A local energy with a node for a well between two plateaus

(a) A particle on the line has H = −d²/dx² + V with V = 2 tanh³x + 36 tanh²x − (1/2) tanh x (ħ²/2m = 1). E₀ < E₁ < … are its levels. Bound the excited level E₁.
(b) As in (a), with V = 9 tanh³x + 36 tanh²x − (1/2) tanh x.

Bounds are rounded outwards (lower ones down, upper ones up). Gaps and percentages come from the rounded numbers as printed.

(a) Put t = tanh x ∈ (−1, 1), so that t′ = 1 − t² and V = 2t³ + 36t² − t/2, which tends to 69/2 on the left and 75/2 on the right.

Let ξ = P exp(−∫W dx) have one node. States that vanish at ξ's node form a subspace of codimension one, on which Barta's argument works on each side, so E₁ ≥ inf U with U = Hξ/ξ = V + W′ − W² + (2WP′ − P″)/P. W is chosen to cancel the pole, and primes mean d/dx.

Take P = t and W = 22t/5. Then
  2WP′ − P″ = 54t/5 − 54t³/5 = (54/5 − 54t²/5)t
  V + W′ − W² = 2t³ + 306t²/25 − t/2 + 22/5
  U = 2t³ + 36t²/25 − t/2 + 76/5
  U − 757/50 = 2t³ + 36t²/25 − t/2 + 3/50 = (t + 1)[2(t − 7/50)² + 13/625] ≥ 0
so E₁ ≥ 757/50 = 15.14.

Upper bound. The eigenvalues of H on any two-dimensional subspace, its Ritz values, lie above E₀ and E₁ in turn. Take φ = (sech x)^(9/2) and the orthogonal χ = tφ. Matrix elements are taken as (g, Hh) = ∫(g′h′ + Vgh). Averaging over the normalized φ², (n + 9)⟨tⁿ⁺¹⟩ = n⟨tⁿ⁻¹⟩, so ⟨t⟩ = 0, ⟨t²⟩ = 1/10, ⟨t³⟩ = 0, ⟨t⁴⟩ = 1/40 and ⟨t⁵⟩ = 0. Then
  (φ, Hφ) = ⟨2t³ + 225t²/4 − t/2⟩ = 45/8
  (φ, Hχ) = ⟨2t⁴ + 243t³/4 − t²/2 − 9t/2⟩ = 1/20 − 1/20 = 0
  (χ, Hχ) = ⟨2t⁵ + 265t⁴/4 − t³/2 − 11t² + 1⟩ = 53/32 − 11/10 + 1 = 249/160
  ‖χ‖² = ⟨t²⟩ = 1/10
The Ritz values solve (E − 45/8)(E − 249/16) = 0, so E₀ ≤ 45/8 = 5.625 and E₁ ≤ 249/16 = 15.5625.

So 15.1400 ≤ E₁ ≤ 15.5625, a gap of 4.2% of the spacing E₁ − E₀ (10.0). Numerically (uncertified) E₁ ≈ 15.55866. On the same scale the lower bound misses it by 4.2%, and the upper by 0.038%.

(b) Put t = tanh x ∈ (−1, 1), so that t′ = 1 − t² and V = 9t³ + 36t² − t/2, which tends to 55/2 on the left and 89/2 on the right.

Take P = t + 1/20 and W = 4t + 1/4. Then
  2WP′ − P″ = −10t³ − t²/2 + 10t + 1/2 = (10 − 10t²)(t + 1/20)
  V + W′ − W² = 9t³ + 16t² − 5t/2 + 63/16
  U = 9t³ + 6t² − 5t/2 + 223/16
  U − 67/5 = 9t³ + 6t² − 5t/2 + 43/80 = (t + 1)[9(t − 1/6)² + 1/4] + 3/80 ≥ 0
so E₁ ≥ 67/5 = 13.4.

Upper bound. Take φ = e^(−x/2) (sech x)^(9/2) and the orthogonal χ = (t + 1/9)φ. Averaging over the normalized φ², (n + 9)⟨tⁿ⁺¹⟩ = n⟨tⁿ⁻¹⟩ − ⟨tⁿ⟩, so ⟨t⟩ = −1/9, ⟨t²⟩ = 1/9, ⟨t³⟩ = −1/33, ⟨t⁴⟩ = 1/33 and ⟨t⁵⟩ = −5/429. Then
  (φ, Hφ) = ⟨9t³ + 225t²/4 + 4t + 1/4⟩ = −3/11 + 25/4 − 4/9 + 1/4 = 1145/198
  (φ, Hχ) = ⟨9t⁴ + 247t³/4 + 43t²/4 − 137t/36 − 17/36⟩ = 3/11 − 247/132 + 43/36 + 137/324 − 17/36 = −404/891
  (χ, Hχ) = ⟨9t⁵ + 273t⁴/4 + 335t³/18 − 163t²/18 − 307t/162 + 289/324⟩ = −15/143 + 91/44 − 335/594 − 163/162 + 307/1458 + 289/324 = 155920/104247
  ‖χ‖² = ⟨t² + 2t/9 + 1/81⟩ = 1/9 − 2/81 + 1/81 = 8/81
The Ritz values solve (E − 1145/198)(E − 19490/1287) = 20402/9801, so E₀ ≤ 5985/572 − √((24095/5148)² + 20402/9801) < 5.566 and E₁ ≤ 5985/572 + √((24095/5148)² + 20402/9801) < 15.362.

So 13.400 ≤ E₁ ≤ 15.362, a gap of 20% of the spacing E₁ − E₀ (9.82). Numerically (uncertified) E₁ ≈ 15.3150. On the same scale the lower bound misses it by 20%, and the upper by 0.48%.